Sturmian bounds for Li₂H₄⁹⁺ as a piece of the simple cubic lattice

Nuclei 1–6, of charges 1, 1, 3, 3, 1, 1, are fixed at (0,0,0), (0,0,1), (0,1,0), (1,0,0), (1,1,0) and (1,1,1), in units of 1.5. An electron in ℝ³, at distances r₁, …, r₆ from them, has H = −½Δ − 1/r₁ − 1/r₂ − 3/r₃ − 3/r₄ − 1/r₅ − 1/r₆ in atomic units. We enclose its ground energy E.

Bounds are rounded outwards (lower ones down, upper ones up), and the ratios Mv/v up for E's lower bound and down for its upper one. Gaps and percentages of −E come from the printed bounds.

The point group C₂v makes the sites within {1,5}, {2,6} and {3,4} equivalent. The table gives the distances Rᵢⱼ, the potential of the other charges Zⱼ, and ⟨H⟩ (rounded up) in each nucleus's own 1s orbital. Distances, overlaps and matrices are shown rounded, but used unrounded.
site | to 1 | to 2 | to 3 | to 4 | to 5 | to 6 | Σ Zⱼ/Rᵢⱼ | 1s energy
1 | 0 | 1.5 | 1.5 | 1.5 | 2.12 | 2.60 | 5.52 | −5.41
2 | 1.5 | 0 | 2.12 | 2.12 | 2.60 | 2.12 | 4.35 | −4.61
3 | 1.5 | 2.12 | 0 | 2.12 | 1.5 | 2.12 | 3.69 | −8.18
Site 3 gives E ≤ −8.18, and merging all 10 units of charge gives E ≥ −50.

In the inner product of −½Δ + k²/2, k/rᵢ = Σₙ Pᵢₙ/n, where Pᵢₙ projects on the n² Sturmians of shell n about site i (hydrogen orbitals, all with exponent k). So H ≥ −k²/2 exactly when K = Σ ZᵢPᵢₙ/n is at most k (Birman–Schwinger). Past shell N, replacing 1/n by 1/(N+1) raises K and gives a lower bound on E, while replacing it by 0 gives an upper bound. As Σₙ Pᵢₙ = 1, either leaves a finite matrix.

For N = 1, K ≤ 5 + ½Σ ZᵢPᵢ₁, and that sum's nonzero eigenvalues are those of Mᵢⱼ = S(Rᵢⱼ)Zⱼ, with the overlap S(R) = (1+kR)e^(−kR). For a positive v, the top one lies between the least and greatest (Mv)ᵢ/vᵢ (Collatz–Wielandt). At k = 6.6, S(1.5) = 0.00055 and the rest are under 0.0005. With v = 1 the greatest ratio is 3.002. So K ≤ 5 + 3.002/2 ≤ 6.6, and E ≥ −21.78.
For the upper bound, K ≥ Σ ZᵢPᵢ₁. At k = 3, S(1.5) = 0.061, S(2.12) = 0.013 and S(2.60) = 0.0036. With v = 1 on {3,4} alone the least ratio is 3.038. So K reaches 3.038 ≥ 3, and E ≤ −4.5.

More shells, with k tuned, give these bounds in interval arithmetic. Only functions invariant under C₂v are needed, as the ground state is positive.
N | functions | tail 10/(N+1) | lower | upper | gap/(−E) | time
1 | 3 | 5 | −21.2 | −4.6 | 200% | 30 ms
2 | 12 | 10/3 | −14.3 | −5.0 | 112% | 30 ms
3 | 30 | 5/2 | −11.4 | −6.0 | 65% | 30 ms
4 | 60 | 2 | −9.86 | −7.02 | 34% | 40 ms
6 | 168 | 10/7 | −8.83 | −7.87 | 12% | 70 ms
8 | 360 | 10/9 | −8.58 | −8.12 | 5.5% | 0.2 s
12 | 1092 | 10/13 | −8.44 | −8.28 | 1.9% | 2.1 s
14 | 1680 | 2/3 | −8.42 | −8.31 | 1.3% | 3.8 s
From N = 8 to 14 the gap falls like N^−2.6. The upper bound passes site 3's −8.18 by N = 12. An uncertified Ritz calculation in 312 Gaussians gives −8.37.

A cut only misprices the weight beyond it. Here, uncertified, are the N = 14 trial state's weights ⟨Pᵢₙ⟩ in percent, the Gaussians' ⟨1/rᵢ⟩ = −∂E/∂Zᵢ, and the same derivative of the N = 2 lower bound.
site | n=1 | 2 | 3 | 4 | 5 | 6 | 7 | n>7 | ⟨1/rᵢ⟩ | at N=2
1 | 1.2 | 6.7 | 19.1 | 27.2 | 19.6 | 8.2 | 4.2 | 13.8 | 0.721 | 1.78
2 | 0.1 | 0.5 | 3.7 | 13.1 | 23.4 | 19.5 | 10.4 | 29.3 | 0.492 | 1.78
3 | 41.5 | 8.0 | 4.3 | 6.8 | 10.5 | 9.5 | 5.2 | 14.2 | 1.64 | 3.55
So ⟨−½Δ⟩ ≈ −8.374 + 2×0.721 + 2×0.492 + 6×1.64 ≈ 3.9. Cutting only some sites from 8 shells to 2 drops the lower bound from −8.571 to −10.60 for {3,4} (24% of −E), −9.840 for {2,6} (15%) and −9.513 for {1,5} (11%).

Changing the charge of {3,4}, at N = 8:
charge | E
0.75 | [−3.3558, −3.3466]
1.5 | [−4.636, −4.611]
2.25 | [−6.29, −6.16]
3 | [−8.58, −8.12]
3.75 | [−11.7, −10.5]
4.5 | [−15.6, −13.3]
E is concave in it, with slope −2⟨1/r₃⟩. So the chords from 3 to 2.25 and 3.75 prove 1.2 ≤ ⟨1/r₃⟩ ≤ 2.39.